Handy–Bessis bounds for a superconducting island with Josephson energy −20 cos φ + 1.2 cos 2φ

A superconducting island has H = 4n² + V in units of its charging energy e²/2C, with V = −20 cos φ + 1.2 cos 2φ. The phase φ has period 2π, and n = −i d/dφ counts Cooper pairs, with no cut-off. V has a local minimum of −18.8 at φ = 0; a local maximum of 21.2 at φ = π. Bound the lowest level, E₀.

Bounds, including derived ones, are rounded outwards (lower ones down, upper ones up). Widths come from the printed numbers.

The lowest state has no node, so cₜ = ∫ψ cos tφ dφ are the moments of a positive measure. For a test function h, (H − E)h = R with
  R = −4h″ + (−20 cos φ + 1.2 cos 2φ − E)h.
At E = E₀, ∫Rψ dφ = 0. Taking h = cos tφ gives
  0.6cₜ₊₂ − 10cₜ₊₁ + [4t² − E]cₜ − 10cₜ₋₁ + 0.6cₜ₋₂ = 0
With c₀ = 1, in terms of E and c₁,
  c₂ = (5E + 100c₁)/6
  c₃ = (150 + 125E + 2431c₁ + 15Ec₁)/9
  c₄ = (14946 + 11300E + 75E² + 220000c₁ + 3000Ec₁)/54
  c₅ = (292650 + 218375E + 3750E² + 4209679c₁ + 103365Ec₁ + 225E²c₁)/81
  c₆ = (15051840 + 11325785E + 472500E² + 1125E³ + 211947700c₁ + 10770000Ec₁ + 67500E²c₁)/486

Their Toeplitz matrix must be positive. Where that fails, some h has R > 0, which the integral above forbids at E₀. At E = −14.5,
  h = 2.4 + cos φ + cos 2φ
  h″ = −cos φ − 4 cos 2φ
  R = 25.4 − 38.9 cos φ + 23.38 cos 2φ − 9.4 cos 3φ + 0.6 cos 4φ
R is positive, with minimum 1.1 at φ = 0. As h > 0 too, the local energy E + R/h exceeds E, and E₀ > −14.5 (Barta).
At E = −13.353,
  h = 147.8 + 200.2 cos φ + 66.4 cos 2φ + 11 cos 3φ + cos 4φ
  h″ = −200.2 cos φ − 265.6 cos 2φ − 99 cos 3φ − 16 cos 4φ
  R = 11.4134 − 19.2094 cos φ + 14.9992 cos 2φ − 10.997 cos 3φ + 7.193 cos 4φ − 3.4 cos 5φ + 0.6 cos 6φ
R is positive, with minimum 0.59 at φ ≈ ±0.999. Also h > 0, so E₀ > −13.353.
At E = −11,
  h = −1 − 3 cos φ − cos 2φ
  h″ = 3 cos φ + 4 cos 2φ
  R = 18.4 − 16.8 cos φ + 1.8 cos 2φ + 8.2 cos 3φ − 0.6 cos 4φ
R is positive, with minimum 0.65 at φ ≈ ±0.927. Here h changes sign at φ ≈ ±1.57. Kept only where h < 0, so that hR < 0, the test function is a trial state of energy below E, so E₀ < −11.
At E = −13.344,
  h = −146.5 − 200.4 cos φ − 66 cos 2φ − 11 cos 3φ − cos 4φ
  h″ = 200.4 cos φ + 264 cos 2φ + 99 cos 3φ + 16 cos 4φ
  R = 9.504 − 12.5776 cos φ + 0.896 cos 2φ + 6.976 cos 3φ − 6.944 cos 4φ + 3.4 cos 5φ − 0.6 cos 6φ
R is positive, with minimum 0.15 at φ ≈ ±0.629. Here h < 0, so the local energy E + R/h is below E, and E₀ < −13.344.
The table has the best bounds found as more moments are used, each with an exactly checked h. Diagonalization guides the search for E. The interval's width is relative to the first excitation energy, E₁ − E₀ ≈ 10.7.

moments up to | largest parity block | E₀ | width | seconds
harmonic 2 | 2 | [−18.9, 21.3] | 3.8 | 0.03
harmonic 4 | 3 | [−14.2, −11.7] | 0.23 | 0.02
harmonic 6 | 4 | [−13.3509, −13.3457] | 4.9×10⁻⁴ | 0.03
harmonic 8 | 5 | [−13.348687, −13.348593] | 8.8×10⁻⁶ | 0.03
harmonic 10 | 6 | [−13.3486391, −13.3486388] | 2.8×10⁻⁸ | 0.04

Let E* be the lowest level for V = −10 cos φ + 1.2 cos 2φ. With test functions h,
  R = −4h″ + (−10 cos φ + 1.2 cos 2φ − E)h
  0.6cₜ₊₂ − 5cₜ₊₁ + [4t² − E]cₜ − 5cₜ₋₁ + 0.6cₜ₋₂ = 0
  c₂ = (5E + 50c₁)/6
  c₃ = (150 + 125E + 1112c₁ + 30Ec₁)/18
  c₄ = (3696 + 1925E + 75E² + 16250c₁ + 1500Ec₁)/54
At E = −5.5,
  h = 4.9 + 5 cos φ + cos 2φ
  h″ = −5 cos φ − 4 cos 2φ
  R = 2.55 − 3.5 cos φ + 2.38 cos 2φ − 2 cos 3φ + 0.6 cos 4φ
R is positive, with minimum 0.030 at φ = 0. Also h > 0, so E* > −5.5.
At E = −5.2,
  h = −4.1 − 5 cos φ − cos 2φ
  h″ = 5 cos φ + 4 cos 2φ
  R = 3.08 − 3 cos φ − 1.12 cos 2φ + 2 cos 3φ − 0.6 cos 4φ
R is positive, with minimum 0.14 at φ ≈ ±0.761. Here h < 0, so the local energy E + R/h is below E, and E* < −5.2.
Moments up to harmonic 10 put E* in [−5.3898854, −5.3898852], and E* − E₀ in [7.9587534, 7.9587539].